Effective mass along ∇x from the ground state's density, in a hexagonal lattice with plane group p3

In the infinite continuum, H = −∇² + (∇²√ρ)/√ρ has ground state √ρ, where

ρ = 1 + 0.15 C₁ − 0.08 C₂ − 0.25 C₃
C₁ = cos x + cos y + cos(x − y)
C₂ = sin(2x − y) − sin(x − 2y) − sin(x + y)
C₃ = sin 2x − sin 2y − sin(2x − 2y)

The coordinates are the phases of the reciprocal basis vectors, in which ∇² = ∂x² + ∂x∂y + ∂y². For small k along ∇x the lowest band is φ|k|². Bound φ = m/m*, which is also a mean-field condensate's superfluid fraction at this density.

Bounds are rounded outwards (lower ones down, upper ones up). Percentages come from the printed numbers.

For periodic u, the state √ρ exp(iκ(x + u)) has energy κ²J, where J = ⟨ρ|∇(x + u)|²⟩ is a mean over the cell. The best u is exact to order κ², so φ = min J. Subdividing the cell proves 0.12 ≤ ρ ≤ 1.78, so φ ≥ 0.12. By Cauchy–Schwarz, any conserved current also gives a lower bound. A uniform one gives φ ≥ 1/⟨1/ρ⟩ ≥ 0.82. At fixed x, ρ averages to 1 + 0.15 cos x − 0.25 sin 2x, so the best u(x) gives the harmonic mean of that, φ ≤ 0.956.

Any u has a residual r = ∇·ρ∇(x + u), and correcting it would lower J by exactly ⟨r (−∇·ρ∇)⁻¹ r⟩. Replacing ρ there by its extremes puts the minimum between J − R/0.12 and J − R/1.78, where R = ⟨r (−∇²)⁻¹ r⟩. These 44 waves are needed, with −∇²f = tf:

wave | t | mean square
f₁ = sin x | 1 | 1/2
f₂ = sin(x − y) | 1 | 1/2
f₃ = sin y | 1 | 1/2
f₄ = cos(2x − y) | 3 | 1/2
f₅ = cos(x + y) | 3 | 1/2
f₆ = cos 2x | 4 | 1/2
f₇ = cos(2x − 2y) | 4 | 1/2
f₈ = cos 2y | 4 | 1/2
f₉ = cos x | 1 | 1/2
f₁₀ = cos(x − y) | 1 | 1/2
f₁₁ = cos y | 1 | 1/2
f₁₂ = sin(2x − y) | 3 | 1/2
f₁₃ = sin(x + y) | 3 | 1/2
f₁₄ = cos(x − 2y) | 3 | 1/2
f₁₅ = sin 2x | 4 | 1/2
f₁₆ = sin(2x − 2y) | 4 | 1/2
f₁₇ = sin 2y | 4 | 1/2
f₁₈ = cos(3x − y) | 7 | 1/2
f₁₉ = sin(3x − y) | 7 | 1/2
f₂₀ = cos(3x − 2y) | 7 | 1/2
f₂₁ = sin(3x − 2y) | 7 | 1/2
f₂₂ = cos(2x + y) | 7 | 1/2
f₂₃ = sin(2x + y) | 7 | 1/2
f₂₄ = cos(2x − 3y) | 7 | 1/2
f₂₅ = sin(2x − 3y) | 7 | 1/2
f₂₆ = cos(x + 2y) | 7 | 1/2
f₂₇ = sin(x + 2y) | 7 | 1/2
f₂₈ = cos(x − 3y) | 7 | 1/2
f₂₉ = sin(x − 3y) | 7 | 1/2
f₃₀ = cos 3x | 9 | 1/2
f₃₁ = cos(3x − 3y) | 9 | 1/2
f₃₂ = cos 3y | 9 | 1/2
f₃₃ = sin(4x − 2y) | 12 | 1/2
f₃₄ = sin(2x + 2y) | 12 | 1/2
f₃₅ = sin(2x − 4y) | 12 | 1/2
f₃₆ = sin(4x − y) | 13 | 1/2
f₃₇ = sin(4x − 3y) | 13 | 1/2
f₃₈ = sin(3x + y) | 13 | 1/2
f₃₉ = sin(3x − 4y) | 13 | 1/2
f₄₀ = sin(x + 3y) | 13 | 1/2
f₄₁ = sin(x − 4y) | 13 | 1/2
f₄₂ = sin 4x | 16 | 1/2
f₄₃ = sin(4x − 4y) | 16 | 1/2
f₄₄ = sin 4y | 16 | 1/2

∇x·∇C₁ = −f₁ − 0.5 f₂ − 0.5 f₃, ∇x·∇C₂ = 1.5 f₄ − 1.5 f₅ and ∇x·∇C₃ = 2 f₆ − f₇ − f₈. So u = 0 has r = −0.15 f₁ − 0.075 f₂ − 0.075 f₃ − 0.12 f₄ + 0.12 f₅ − 0.5 f₆ + 0.25 f₇ + 0.25 f₈ and R = 0.15²×(1/2)/1 + 0.075²×(1/2)/1 + 0.075²×(1/2)/1 + 0.12²×(1/2)/3 + 0.12²×(1/2)/3 + 0.5²×(1/2)/4 + 0.25²×(1/2)/4 + 0.25²×(1/2)/4 ≈ 0.06855, giving 0.428 ≤ φ ≤ 0.962, which gains nothing from below. Next vary u in f₁, f₆, f₇ and f₈.

−∇·(C₁∇f₁) = (1/4) f₂ + (1/4) f₃ + (3/4) f₁₂ + (3/4) f₁₃ + f₁₅
−∇·(C₂∇f₁) = (1/2) f₇ − (1/2) f₈ − (1/4) f₁₀ + (1/4) f₁₁ − (5/4) f₁₈ + (5/4) f₂₂
−∇·(C₃∇f₁) = −(1/2) f₉ + f₂₀ + f₂₆ − (3/2) f₃₀
−∇·(C₁∇f₆) = (3/2) f₄ + (3/2) f₅ + f₉ + (5/2) f₁₈ + (5/2) f₂₂ + 3 f₃₀
−∇·(C₂∇f₆) = (1/2) f₂ − (1/2) f₃ − 2 f₂₁ + 2 f₂₇ + (7/2) f₃₆ − (7/2) f₃₈
−∇·(C₃∇f₆) = f₁₆ + f₁₇ − 3 f₃₃ − 3 f₃₄ + 4 f₄₂
−∇·(C₁∇f₇) = (3/2) f₄ + f₁₀ + (3/2) f₁₄ + (5/2) f₂₀ + (5/2) f₂₄ + 3 f₃₁
−∇·(C₂∇f₇) = (1/2) f₁ + (1/2) f₃ − 2 f₁₉ + 2 f₂₉ + (7/2) f₃₇ − (7/2) f₃₉
−∇·(C₃∇f₇) = −f₁₅ + f₁₇ + 3 f₃₃ + 3 f₃₅ − 4 f₄₃
−∇·(C₁∇f₈) = (3/2) f₅ + f₁₁ + (3/2) f₁₄ + (5/2) f₂₆ + (5/2) f₂₈ + 3 f₃₂
−∇·(C₂∇f₈) = −(1/2) f₁ − (1/2) f₂ + 2 f₂₃ + 2 f₂₅ − (7/2) f₄₀ − (7/2) f₄₁
−∇·(C₃∇f₈) = −f₁₅ + f₁₆ + 3 f₃₄ − 3 f₃₅ − 4 f₄₄

With coefficients c₁, c₆, c₇ and c₈, J = 1 + 0.15 c₁ + 0.5 c₆ − 0.25 c₇ − 0.25 c₈ + 0.5 c₁² − 0.04 c₁c₇ + 0.04 c₁c₈ + 2 c₆² + 2 c₇² + 2 c₈². Near its minimum, u = −0.15 f₁ − 0.12 f₆ + 0.06 f₇ + 0.06 f₈ has J ≈ 0.942 and
r = −0.076575 f₂ − 0.062175 f₃ − 0.1065 f₄ + 0.1335 f₅ − 0.02 f₆ + 0.004 f₇ + 0.016 f₈ + 0.03675 f₉ − 0.006 f₁₀ − 0.012 f₁₁ + 0.016875 f₁₂ + 0.016875 f₁₃ − 0.027 f₁₄ − 0.0075 f₁₅ − 0.015 f₁₆ − 0.015 f₁₇ + 0.06 f₁₈ − 0.0096 f₁₉ − 0.06 f₂₀ + 0.0192 f₂₁ + 0.03 f₂₂ + 0.0096 f₂₃ − 0.0225 f₂₄ + 0.0096 f₂₅ − 0.06 f₂₆ − 0.0192 f₂₇ − 0.0225 f₂₈ + 0.0096 f₂₉ + 0.11025 f₃₀ − 0.027 f₃₁ − 0.027 f₃₂ + 0.135 f₃₃ + 0.135 f₃₄ − 0.0336 f₃₆ + 0.0168 f₃₇ + 0.0336 f₃₈ − 0.0168 f₃₉ − 0.0168 f₄₀ − 0.0168 f₄₁ − 0.12 f₄₂ − 0.06 f₄₃ − 0.06 f₄₄.
Then R ≈ 0.0149 (its largest parts being 20% from f₅, 20% from f₂ and 13% from f₃), so 0.81 ≤ φ ≤ 0.94. The best u has the symmetry of ∇x·∇ρ, and all such waves up to a cutoff give:

symmetrized waves in u | J ≤ | φ ≥ | φ ≤ | width/(1 − φ) | time
18 with t ≤ 4 | 0.931 | 0.884 | 0.928 | 57% | 1 ms
42 with t ≤ 12 | 0.926 | 0.910 | 0.925 | 20% | 1 ms
96 with t ≤ 27 | 0.9238 | 0.9214 | 0.9237 | 3.0% | 2 ms
222 with t ≤ 61 | 0.92339 | 0.92326 | 0.92338 | 0.16% | 4 ms
378 with t ≤ 103 | 0.923358 | 0.923346 | 0.923358 | 0.016% | 8 ms

So 1.083003 ≤ m*/m ≤ 1.083018. Second order in ρ − 1 gives 1 − 0.06855, which is provably too high, by about 11% of 1 − φ.

Changing the modulation gives:

ρ | second order | certified φ
1 + 0.075 C₁ − 0.04 C₂ − 0.125 C₃ | 0.9829 | [0.9824, 0.9825]
1 − 0.075 C₁ + 0.04 C₂ + 0.125 C₃ | 0.9829 | [0.9823, 0.9824]
1 − 0.08 C₂ − 0.25 C₃ | 0.9483 | [0.9446, 0.9447]
1 + 0.15 C₁ − 0.25 C₃ | 0.9363 | [0.9290, 0.9291]
1 + 0.15 C₁ − 0.08 C₂ | 0.9783 | [0.9784, 0.9785]